Lowest level of an undecomino with free and hard walls

· A · · ·
· B · C ·
· D E F G
H I J K ·

In the union of these 11 unit squares, a particle has the energy ∫|∇ψ|² + ∮αψ², so that ∂ψ/∂n + αψ = 0 on the boundary. Here α = ∞ (hard, ψ = 0) along the top of G; and α = 0 (free, or Neumann) on every other wall. Bound the lowest eigenvalue λ, in the continuum. Then bound the probabilities of some well-occupied squares.

Bounds, including those on probabilities, are rounded outwards (lower ones down, upper ones up). Gaps and the probabilities' ranges come from the printed bounds.

Along a straight run of squares, the energy per unit probability is at least the lowest level of an interval with the same length and end coefficients.

direction | runs | length | α at the ends | level ≥
along x | A, B, C | 1 | 0, 0 | 0
along x | DEFG, HIJK | 4 | 0, 0 | 0
along y | ABDI | 4 | 0, 0 | 0
along y | CFK | 3 | 0, 0 | 0
along y | EJ | 2 | 0, 0 | 0
along y | G | 1 | 0, ∞ | 2.4674
along y | H | 1 | 0, 0 | 0

No square's two runs are cheaper than A's, so slicing gives only λ ≥ 0.

From above, try a piecewise bilinear ψ with these corner values:

 · 20 20  ·  ·  ·
 · 19 19  3  5  ·
 · 17 15  8  0  0
17 16 14 10  6  2
17 16 14 11  9  ·

Summed over A to K, ∫|∇ψ|² = (6 + 64 + 154 + 30 + 192 + 328 + 136 + 6 + 24 + 76 + 82)/6 = 183 and ∫ψ² = (13692 + 11056 + 628 + 8664 + 5064 + 1456 + 208 + 9804 + 8112 + 5440 + 2956)/36 = 5590/3. So λ ≤ 549/5590 ≤ 0.09822.

Hersch's method gives each shared edge its own number p, and adds p∫ψ² over that edge to the energy on one side and −p∫ψ² on the other, which changes nothing in total. Each square then separates into intervals with these Robin coefficients at their ends (α at walls), and λ is at least the lowest square's level. The table gives each interval's two coefficients and its ground state, with rounded constants and coordinates measured within the square, and adds up the exact levels, each rounded down.

square | x ends: ground state | y ends: ground state | level ≥
A | (0, 0): 1 | (0.06, 0): cos(0.243(1−y)) | 0.0588
B | (0, 0): 1 | (0.12, −0.06): cos(0.228y − 0.49) | 0.0517
C | (0, 0): 1 | (0.06, 0): cos(0.243(1−y)) | 0.0588
D | (0, 0.18): cos(0.412x) | (0.01, −0.12): cosh(0.340y + 0.029) | 0.1697 − 0.1154 = 0.0543
E | (−0.18, 0.31): cos(0.267x + 0.59) | (−0.01, 0): cosh(0.100(1−y)) | 0.0711 − 0.0101 = 0.0610
F | (−0.31, 1.42): sin(0.696(1−x) + 0.46) | (−0.33, −0.06): cosh(0.651(1−y) − 0.092) | 0.4844 − 0.4238 = 0.0606
G | (−1.42, 0): cosh(1.55(1−x)) | (0, ∞): cos(πy/2) | −2.4122 + 2.4674 = 0.0552
H | (0, 0.06): cos(0.243x) | (0, 0): 1 | 0.0588
I | (−0.06, 0.14): cos(0.264x + 0.22) | (0, −0.01): cosh(0.100y) | 0.0697 − 0.0101 = 0.0596
J | (−0.14, 0.22): cos(0.219x + 0.57) | (0, 0.01): cos(0.0998y) | 0.0479 + 0.0099 = 0.0578
K | (−0.22, 0): cosh(0.487(1−x)) | (0, 0.33): cos(0.545y) | −0.2372 + 0.2966 = 0.0594

Hence λ ≥ 0.0517, set by B. Subdividing tightens this. Each row below uses the optimal p on its grid for the lower bound, and Rayleigh–Ritz with piecewise biquadratic functions for the upper one. Graded parts grow as 1:3:5:… from both ends.

parts per side | numbers p | functions | lower | upper | gap/upper | time
1 | 12 | 62 | 0.0575 | 0.0852 | 33% | 5 ms
2 equal | 68 | 212 | 0.0642 | 0.0815 | 21% | 20 ms
4 graded | 312 | 776 | 0.0708 | 0.0784 | 9.7% | 40 ms
8 graded | 1328 | 2960 | 0.0740 | 0.0772 | 4.1% | 0.1 s
16 graded | 5472 | 11552 | 0.0754 | 0.0768 | 1.8% | 0.6 s

Add a potential ±v where the ground state has probability P. As a trial state it gives λ(±v) ≤ λ ± vP, so with λ ≤ 0.0768, Hersch's lower bounds on λ(+v) and λ(−v) confine P.

place | v | λ(+v) ≥ | λ(−v) ≥ | proved range of P | best trial state
A | 0.1 | 0.0912 | 0.0540 | 14.4% to 22.8% | 18.6%
B | 0.2 | 0.1033 | 0.0400 | 13.2% to 18.4% | 15.9%
H | 0.1 | 0.0876 | 0.0597 | 10.8% to 17.1% | 13.9%
D | 0.2 | 0.0991 | 0.0489 | 11.1% to 14.0% | 12.6%